Vibrational levels v = 0 to 8 of ²⁰⁶Pb⁸¹Br

The ²Π state of ²⁰⁶Pb⁸¹Br, not rotating and with electron spin ignored, is modelled in cm⁻¹ on the whole line by

H = −0.4904 d²/dx² + V, V = 22630y² + 600y³ + 2000y⁴ − 400y⁵, y = 1 − e⁻ˣ < 1.

Here x = 1.3(r − 2.619) for a bond length r in Å, and the reduced mass 58.094 u gives the kinetic coefficient K = 0.4904. V was fitted to CCSD(T)/def2-TZVPP energies from 2.41 to 2.96 Å (rms error 0.7 cm⁻¹ about its unrounded minimum) and made to keep a single well outside that range; the rounded numbers define H.

Enclose the eigenvalues E₀ < … < E₈. Could a single Morse curve have these 9 levels? All claims are about this model, not about experiment.

Bounds, including derived ones and any figure marked "at least", are rounded outwards (lower ones down, upper ones up). Unless stated otherwise, widths and differences come from the printed numbers.

A lower bound on E₈ from a trial function needs one on E₉ first. The Morse curve M = 22800(y + 0.0007)² − 6 lies under V, since V − M ≈ 5.989 − 31.92y − 170y² + 600y³ + 2000y⁴ − 400y⁵ is never negative for y ≤ 1 (Sturm's theorem). Its levels, 211.6297(v + ½) − 0.4904(v + ½)² − 6, are lower bounds by the min–max principle: E₀ ≥ 99.6, E₁ ≥ 310.3, E₂ ≥ 520.0, E₃ ≥ 728.6, E₄ ≥ 936.4, E₅ ≥ 1143.1, E₆ ≥ 1348.8, E₇ ≥ 1553.6, E₈ ≥ 1757.4 and E₉ ≥ 1960.2.

As trial functions take φ_v = exp(−(215.13 − v)x − 215.5e⁻ˣ) L_v^(430.26 − 2v)(431e⁻ˣ), with L a Laguerre polynomial. They are the eigenfunctions of a Morse curve close to 22774(y + 0.000603)², and their mean energies ε and variances σ² are rational. Kato's inequalities, ε − σ²/(β − ε) ≤ E_v ≤ ε + σ²/(ε − α) for E_(v−1) ≤ α < ε < β ≤ E_(v+1), pass each level's best bound so far to its neighbour. Going down, the first step is 1761.36718 − 8.6538/(1960.2 − 1761.36718) for E₈. Going up from E₀ ≤ 105.2653, the first step is 315.13982 + 3.4931/209.87452 for E₁.

v | ε | σ² | lower | upper
0 | 105.26527 | 1.439 | 105.2584 | 105.2653
1 | 315.13982 | 3.4931 | 315.1231 | 315.1565
2 | 524.19941 | 4.3230 | 524.1786 | 524.2201
3 | 732.44269 | 4.2437 | 732.4222 | 732.4631
4 | 939.86829 | 3.6813 | 939.8504 | 939.8861
5 | 1146.47488 | 3.1661 | 1146.4594 | 1146.4903
6 | 1352.26110 | 3.3272 | 1352.2448 | 1352.2773
7 | 1557.22565 | 4.8867 | 1557.2017 | 1557.2495
8 | 1761.36718 | 8.6538 | 1761.3236 | 1761.4096

Lehmann's method uses all functions at once: if (H − λ)(H − 1960.2) is negative on a j-dimensional space, at least j levels lie between λ and 1960.2, and as at most 9 lie below that, E_(9−j) > λ. Take exp(−(207.13 + k)x − 215.5e⁻ˣ) for k = 0, …, N − 1, which span φ₀ to φ₈ at N = 9. With Ritz values from above, the widths for some of the levels, in parts per million of the fundamental (209.9 cm⁻¹), are as follows. The first row is the table above, and the others are taken before rounding. Only the first row's time includes optimizing the exponents.

functions | E₀ | E₁ | E₄ | E₆ | E₇ | E₈ | time
one each | 33 | 160 | 170 | 150 | 230 | 410 | 800 ms
N = 9 | <0.001 | <0.001 | 0.086 | 17 | 40 | 160 | 7 ms
N = 13 | <0.001 | <0.001 | <0.001 | <0.001 | 0.0036 | 0.82 | 10 ms
N = 17 | <0.001 | <0.001 | <0.001 | <0.001 | <0.001 | <0.001 | 20 ms

For v = 3, 4 and 5, ε is provably below E_v (by up to 0.0017), so the mean alone would have been a false upper bound. The best of these enclosures for ²⁰⁶Pb⁸¹Br, rounded outwards, are:

v | E_v | E_v − 2E_(v−1) + E_(v−2)
0 | [105.25875, 105.25876] | –
1 | [315.13651, 315.13652] | –
2 | [524.19873, 524.19874] | [−0.81556, −0.81552]
3 | [732.44375, 732.44376] | [−0.81722, −0.81718]
4 | [939.86997, 939.86998] | [−0.81882, −0.81878]
5 | [1146.47577, 1146.47578] | [−0.82044, −0.82040]
6 | [1352.25957, 1352.25958] | [−0.82202, −0.82198]
7 | [1557.21979, 1557.21980] | [−0.82360, −0.82356]
8 | [1761.35489, 1761.35490] | [−0.82514, −0.82510]

A Morse spectrum has equal second differences, so these levels are not one. Extrapolating it from the lowest three gives 28E₂ − 48E₁ + 21E₀ for v = 8. That lies in [1761.44523, 1761.44620], and is too high by at least 0.090 cm⁻¹.

Gaps and ratios use the printed bounds unless stated. Intermediate decimals and uncertified values are each rounded from full precision.